The Neumann gap of a polyomino of 15 squares

· · · A · · ·
· · B C D E F
· G H I · · ·
· · J · · · ·
K L M · · · ·
· N O · · · ·

With ∂ψ/∂n = 0 on the boundary of these 15 unit squares, the continuum −∇² has λ₁ = 0. Bound λ₂. How good are the upper bounds from its area and moments?

Bounds are rounded outwards (lower ones down, upper ones up). Widths and ratios come from the printed bounds.

Let m be the mean of ψ on a square. Over adjacent pairs, Σ(m − m′)² ≤ ∫|∇ψ|², and the variance within the squares is at most ∫|∇ψ|²/π². Adding the variances between and within them gives 1/λ₂ ≤ 1/a + 1/π², where a is the gap of the squares' graph Laplacian.

Dropping CI and NO leaves a tree. Join every pair of squares by its path. By Cauchy–Schwarz, 15/a is at most the largest total length of the paths through one link.

link | smaller side | sizes | each side's summed distances to it | total length
BH | ABCDEF | 6, 9 | 12, 19 | 6×9 + 9×12 + 6×19 = 276
HJ | JKLMNO | 6, 9 | 11, 20 | 6×9 + 9×11 + 6×20 = 273
BC | ACDEF | 5, 10 | 7, 28 | 5×10 + 10×7 + 5×28 = 260
JM | KLMNO | 5, 10 | 6, 29 | 5×10 + 10×6 + 5×29 = 255
CD | DEF | 3, 12 | 3, 39 | 3×12 + 12×3 + 3×39 = 189
LM | KLN | 3, 12 | 2, 40 | 3×12 + 12×2 + 3×40 = 180
DE | EF | 2, 13 | 1, 51 | 2×13 + 13×1 + 2×51 = 141
EF | F | 1, 14 | 0, 64 | 14 + 64 = 78
KL | K | 1, 14 | 0, 53 | 14 + 53 = 67
LN | N | 1, 14 | 0, 53 | 14 + 53 = 67
AC | A | 1, 14 | 0, 44 | 14 + 44 = 58
MO | O | 1, 14 | 0, 44 | 14 + 44 = 58
GH | G | 1, 14 | 0, 36 | 14 + 36 = 50
HI | I | 1, 14 | 0, 36 | 14 + 36 = 50

So a ≥ 5/92 and λ₂ ≥ 0.0540. The full Laplacian has the diagonal (1, 2, 4, 2, 2, 1, 1, 4, 2, 2, 1, 3, 3, 2, 2). With 0.092 taken off it, the pivots are 0.908, 1.91, 2.28, 1.47, 1.23, 0.093, 0.908, 1.93, −0.800, 2.32, 0.908, 1.81, 1.92, 1.20, 0.00054. Only I's is negative, so a > 0.092 and λ₂ ≥ 0.0911. From above, try a bilinear ψ with these corner values:

  ·   ·   ·  11  11   ·   ·   ·
  ·   ·   7   9  12  17  21  22
  ·   1   4   6  10  17  21  22
  ·   2   0   1   6   ·   ·   ·
−20 −19 −12 −10   ·   ·   ·   ·
−20 −18 −17 −16   ·   ·   ·   ·
  · −18 −18 −18   ·   ·   ·   ·

Summed from A to O, ∫|∇ψ|² = (24 + 78 + 112 + 226 + 96 + 6 + 40 + 136 + 244 + 808 + 16 + 156 + 196 + 4 + 16)/6 = 1079/3, ∫ψ² = (4170 + 1560 + 3136 + 7168 + 13044 + 16644 + 124 + 340 + 1312 + 1396 + 13348 + 9870 + 6904 + 11344 + 10720)/36 = 25270/9 and ∫ψ = 3/2. Without its mean, ψ gives λ₂ ≤ 0.129. On triangles of diameter h, Crouzeix–Raviart elements with Liu's correction, and conforming linear ones, give these lower and upper bounds:

h | edges | lower | upper | width/upper | time
1 | 104 | 0.099 | 0.129 | 23% | 10 ms
1/2 | 388 | 0.107 | 0.119 | 10% | 30 ms
1/4 | 1496 | 0.1103 | 0.1148 | 3.9% | 60 ms
1/8 | 5872 | 0.1116 | 0.1134 | 1.6% | 0.4 s (also bounding λ₃ to λ₆)

From the picture's lower left corner, the centroid is (89/30, 31/10), the variances of x and y are 2219/900 and 259/100, and their covariance is 119/75. So x + y, less its mean, gives λ₂ ≤ 0.244, which is 2.2 times the table's 0.1134. The disc of equal area (Szegő–Weinberger) gives 1.8412²π/15 ≤ 0.711, or 6.3 times.